Barta and Temple with polynomials for a linear-plus-quadratic potential in a ball

(a) A particle in the unit ball, with ψ = 0 on the boundary, has H = −∇² + V with V = 4r − 12r² (ħ²/2m = 1). E₀ is its lowest energy. Enclose E₀.
(b) As in (a), with V = 12r − 12r².

Bounds are rounded outwards (lower ones down, upper ones up), the second level without V is rounded down, and energy variances are rounded up. Gaps and percentages come from the rounded numbers as printed.

(a) The ground state has no node, so work among radial states. Here ∇²ψ = ψ″ + 2ψ′/r, with weight r².

If ψ > 0 inside, Barta's inequality gives E₀ ≥ inf U, where U = Hψ/ψ.

For ψ = (1 − r)(1 + r/2) = 1 − r/2 − r²/2, Hψ = 1/r + 3 + 4r − 14r² + 4r³ + 6r⁴, and
  r(1 − r)(2 + r)(U − 55/8) = 2 − 31r/4 + 119r²/8 − 169r³/8 + 8r⁴ + 12r⁵ = (r − 1/2)²[(r − 1/8)²(23 + 12r) + 89/64 + 23r/16] + 4(r − 5/8)² + r/32 ≥ 0
so E₀ ≥ 55/8 = 6.875.

For ψ = (1 − r)(1 + r − r²/2) = 1 − 3r²/2 + r³/2, Hψ = 9 − 2r − 12r² − 6r³ + 20r⁴ − 6r⁵, and
  (1 − r)(2 + 2r − r²)(U − 15/2) = 3 − 4r − 3r²/2 − 39r³/2 + 40r⁴ − 12r⁵ = (r − 3/5)²[r²(128/5 − 12r) + 777r/50 + 1983/250] + (903/6250 − 19r/250) ≥ 0
so E₀ ≥ 15/2 = 7.5.

Without V the second level of this sector is 4π² > 39. As
  V + 8 = 8 + 4r − 12r² = (1 − r)(8 + 12r) ≥ 0
H's second level is E₁ ≥ 39 − 8 = 31 = ρ. If E₁ ≥ ρ, then (H − E₀)(H − ρ) ≥ 0, so a state of mean energy η < ρ and variance σ² gives Temple's bounds η − σ²/(ρ − η) ≤ E₀ ≤ η.

For ψ = 1 − 2r² + r³, (H − 8)ψ = 4 − 8r + 4r² − 16r³ + 28r⁴ − 12r⁵. Averaging over the normalized measure, ⟨rⁿ⟩ = 3/(n + 3). Then
  ‖ψ‖² = ⟨1 − 4r² + 2r³ + 4r⁴ − 4r⁵ + r⁶⟩ = 1 − 12/5 + 1 + 12/7 − 3/2 + 1/3 = 31/210
  (ψ, (H − 8)ψ) = ⟨4 − 8r − 4r² + 4r³ + 12r⁴ + 24r⁵ − 72r⁶ + 52r⁷ − 12r⁸⟩ = 4 − 6 − 12/5 + 2 + 36/7 + 9 − 24 + 78/5 − 36/11 = 27/385
  ‖(H − 8)ψ‖² = ⟨16 − 64r + 96r² − 192r³ + 496r⁴ − 672r⁵ + 672r⁶ − 992r⁷ + 1168r⁸ − 672r⁹ + 144r¹⁰⟩ = 16 − 48 + 288/5 − 96 + 1488/7 − 252 + 224 − 1488/5 + 3504/11 − 168 + 432/13 = 348/1001
so η = 8 + (27/385)/(31/210) = 2890/341 and σ² = (348/1001)/(31/210) − (162/341)² < 2.13. Thus E₀ ≥ 2890/341 − 2.13/(31 − 2890/341) > 8.380.

So 8.380 ≤ E₀ ≤ 8.476, a gap of 0.96% of the kinetic energy (9.95). Numerically (uncertified) E₀ ≈ 8.4027. On the same scale the lower bounds 6.875, 7.500 and 8.380 miss it by 15%, 9.1% and 0.23%, and the upper by 0.74%.

(b) For ψ = (1 − r)(1 + r/3) = 1 − 2r/3 − r²/3, Hψ = 4/(3r) + 2 + 12r − 20r² + 4r³ + 4r⁴, and
  r(1 − r)(3 + r)(U − 32/3) = 4 − 26r + 172r²/3 − 148r³/3 + 12r⁴ + 12r⁵ = (r − 1/3)²[(r − 1/2)²(32 + 12r) + (671/54 − 25r/3)] + (529/54)(r − 29/69)² ≥ 0
so E₀ ≥ 32/3 > 10.66666.

For ψ = (1 − r)(1 + 17r/20 − 17r²/20) = 1 − 3r/20 − 17r²/10 + 17r³/20, Hψ = 3/(10r) + 51/5 + 9r/5 − 69r²/5 − 93r³/5 + 153r⁴/5 − 51r⁵/5, and
  r(1 − r)(20 + 17r − 17r²)(U − 99/8) = 6 − 87r/2 + 585r²/8 + 579r³/4 − 4659r⁴/8 + 612r⁵ − 204r⁶ = (r − 2/3)²[(r − 1/3)²[204r(1 − r) + 2887/24] + 1/9] + 5/486 + r/27 ≥ 0
so E₀ ≥ 99/8 = 12.375.

As
  V = 12r − 12r² = 12r(1 − r) ≥ 0
H's second level is E₁ ≥ 39 = ρ.

For ψ = 1 − 2r² + r³, (H − 12)ψ = 12r² − 36r³ + 36r⁴ − 12r⁵. Averaging over the normalized measure, ⟨rⁿ⟩ = 3/(n + 3). Then
  ‖ψ‖² = ⟨1 − 4r² + 2r³ + 4r⁴ − 4r⁵ + r⁶⟩ = 1 − 12/5 + 1 + 12/7 − 3/2 + 1/3 = 31/210
  (ψ, (H − 12)ψ) = ⟨12r² − 36r³ + 12r⁴ + 72r⁵ − 108r⁶ + 60r⁷ − 12r⁸⟩ = 36/5 − 18 + 36/7 + 27 − 36 + 18 − 36/11 = 27/385
  ‖(H − 12)ψ‖² = ⟨144r⁴ − 864r⁵ + 2160r⁶ − 2880r⁷ + 2160r⁸ − 864r⁹ + 144r¹⁰⟩ = 432/7 − 324 + 720 − 864 + 6480/11 − 216 + 432/13 = 36/1001
so η = 12 + (27/385)/(31/210) = 4254/341 and σ² = (36/1001)/(31/210) − (162/341)² < 0.018. Thus E₀ ≥ 4254/341 − 0.018/(39 − 4254/341) > 12.47439.

So 12.47439 ≤ E₀ ≤ 12.47508, a gap of 0.0070% of the kinetic energy (9.87). Numerically (uncertified) E₀ ≈ 12.474846. On the same scale the lower bounds 10.66666, 12.37500 and 12.47439 miss it by 18%, 1.0% and 0.0046%, and the upper by 0.0024%.